The saturation field of the spin-(2, ½) XXZ two-leg ladder with single-ion anisotropy

Each cell n ∈ ℤ has spins aₙ and bₙ of lengths 2 and ½ (ħ = 1), and

H = H₀ − h Sᶻ_total, with H₀ = Σₙ [−(aˣₙaˣₙ₊₁ + aʸₙaʸₙ₊₁) − (bˣₙbˣₙ₊₁ + bʸₙbʸₙ₊₁) − 2 (aᶻₙaᶻₙ₊₁ + bᶻₙbᶻₙ₊₁) + 0.5 (aˣₙbˣₙ + aʸₙbʸₙ) + aᶻₙbᶻₙ − (aᶻₙ)²].

Bracket h_sat, the least h at which the polarized state is a ground state.

Bounds and percentage ranges are rounded outwards (lower ends down, upper ends up), but values after ≈ are rounded to the nearest. Excesses come from the printed numbers.

The polarized state has ⟨H₀⟩ = −2 × 4 − 2 × 1/4 + 1 − 4 = −11.5 per cell. A magnon (one spin lowered by a step) of momentum k costs an eigenvalue of h + T, where the Hermitian matrix T has

T_aa = 10.5 − 4 cos k, T_bb = −cos k, T_ab = 0.5.

With u = cos k, det(h + T) = h² − 5uh + 10.5h + 4u² − 10.5u − 0.25. This is h² + 5.5h − 6.75 at k = 0 and h² + 15.5h + 14.25 at k = π. Over all k, the largest root in h occurs at k = 0. Below it a magnon lowers the energy, so h_sat ≥ h₁ = (−11 + √229)/4 ≈ 1.03319.

For each spin let ν = s − Sᶻ and β = S⁺/√(2s). Then, summing the quadratic form over sites, H = const + β†(h + T)β + V, with

V = Σₙ [−2 [ν(aₙ)ν(aₙ₊₁) + ν(bₙ)ν(bₙ₊₁)] + ν(aₙ)ν(bₙ) + (h + 6.5) ν(aₙ)(ν(aₙ) − 1)/4].

Magnons attract through ν(aₙ)ν(aₙ₊₁) and ν(bₙ)ν(bₙ₊₁), so h₁ might not suffice.

N magnons that change H₀ by E prove h_sat ≥ −E/N. A site named twice is lowered twice. On Bloch sums of the magnon pairs b₁b₂, b₁b₃, b₁b₄ and b₁b₅ with momentum 0, H₀ changes by [[−2, −1, 0, 0], [−1, 0, −1, 0], [0, −1, 0, −1], [0, 0, −1, 0]], with lowest level at most −2.4955, so h_sat ≥ 1.2477, above h₁. Each row below limits the span from the first magnon to the last, in sites ordered a₁, b₁, a₂, …, which cramps the larger N.

N | greatest span | states | momentum | mean span | h_sat ≥ | above h₁?
2 | 48 | 97 | 0 | 2.7 | 1.27607 | yes
3 | 24 | 601 | 0 | 4.5 | 1.46706 | yes
4 | 12 | 669 | 0 | 6.4 | 1.59237 | yes
5 | 8 | 512 | 0 | 8.0 | 1.61501 | yes
6 | 6 | 320 | 0 | 6.0 | −1.67008 | no

The five magnons favour b₁b₂b₃b₄b₅ (99%), with the rest spread over other configurations. A matrix-product state of bond dimension 16 has ⟨H₀⟩ ≤ −13.518270 and ⟨Sᶻ⟩ ≥ 1.499999 per cell, which gives h_sat ≥ (−11.5 + 13.518270)/(2.5 − 1.499999) ≥ 2.01826.

From above, H is the sum of the translates of

K = −(aˣ₁aˣ₂ + aʸ₁aʸ₂) − (bˣ₁bˣ₂ + bʸ₁bʸ₂) − 2 (aᶻ₁aᶻ₂ + bᶻ₁bᶻ₂) + (1/4) (aˣ₁bˣ₁ + aʸ₁bʸ₁ + aˣ₂bˣ₂ + aʸ₂bʸ₂) + (1/2) (aᶻ₁bᶻ₁ + aᶻ₂bᶻ₂) − (1/2) [(aᶻ₁)² + (aᶻ₂)²] − h[(1/2) (aᶻ₁ + aᶻ₂ + bᶻ₁ + bᶻ₂)],

whose polarized state lies below all its states with 1, 2, 3 and 4 magnons beyond h ≈ 1.033, 2.0194, −1.143 and −2.218 respectively (no larger number needs more than the highest of these), so h_sat ≤ 2.0194. Longer runs of sites, and added terms that cancel between translates, give these upper bounds:

best cluster tried of each length | equal shares | best terms added | excess over 2.01826 | time
a₁…b₂ | 2.0194 | 2.0194 | 0.056% | 0.1 s
b₁…b₃ | 2.344 | 2.01846 | 0.0099% | 0.2 s
a₁…b₃ | 2.0196 | 2.01846 | 0.0099% | 2 s

So 2.01826 ≤ h_sat ≤ 2.01846, which exceeds h₁ by 95.3 to 95.4%. The lower bound comes from the matrix-product state, and the upper from the row b₁…b₃, by separate certificates that are not printed.

With coupling g on (aᶻₙ)², and 2, 3 and 4 magnons kept within spans of only 32, 16 and 10 sites, which can understate or hide their binding:

g | h₁ | reached at | from 2 to 4 magnons | best upper bound on a₁…b₃
−0.25 | (−13 + √457)/8 ≈ 1.0472 | k = 0 | 1.5963 (N = 4) | 2.0226
−0.5 | (−4 + √37)/2 ≈ 1.0414 | k = 0 | 1.5942 (N = 4) | 2.0210
−1.5 | (−7 + √82)/2 ≈ 1.0277 | k = 0 | 1.5885 (N = 4) | 2.0166
−2 | (−17 + √445)/4 ≈ 1.0238 | k = 0 | 1.5866 (N = 4) | 2.0150
−3 | (−23 + √733)/4 ≈ 1.0185 | k = 0 | 1.5838 (N = 4) | 2.0126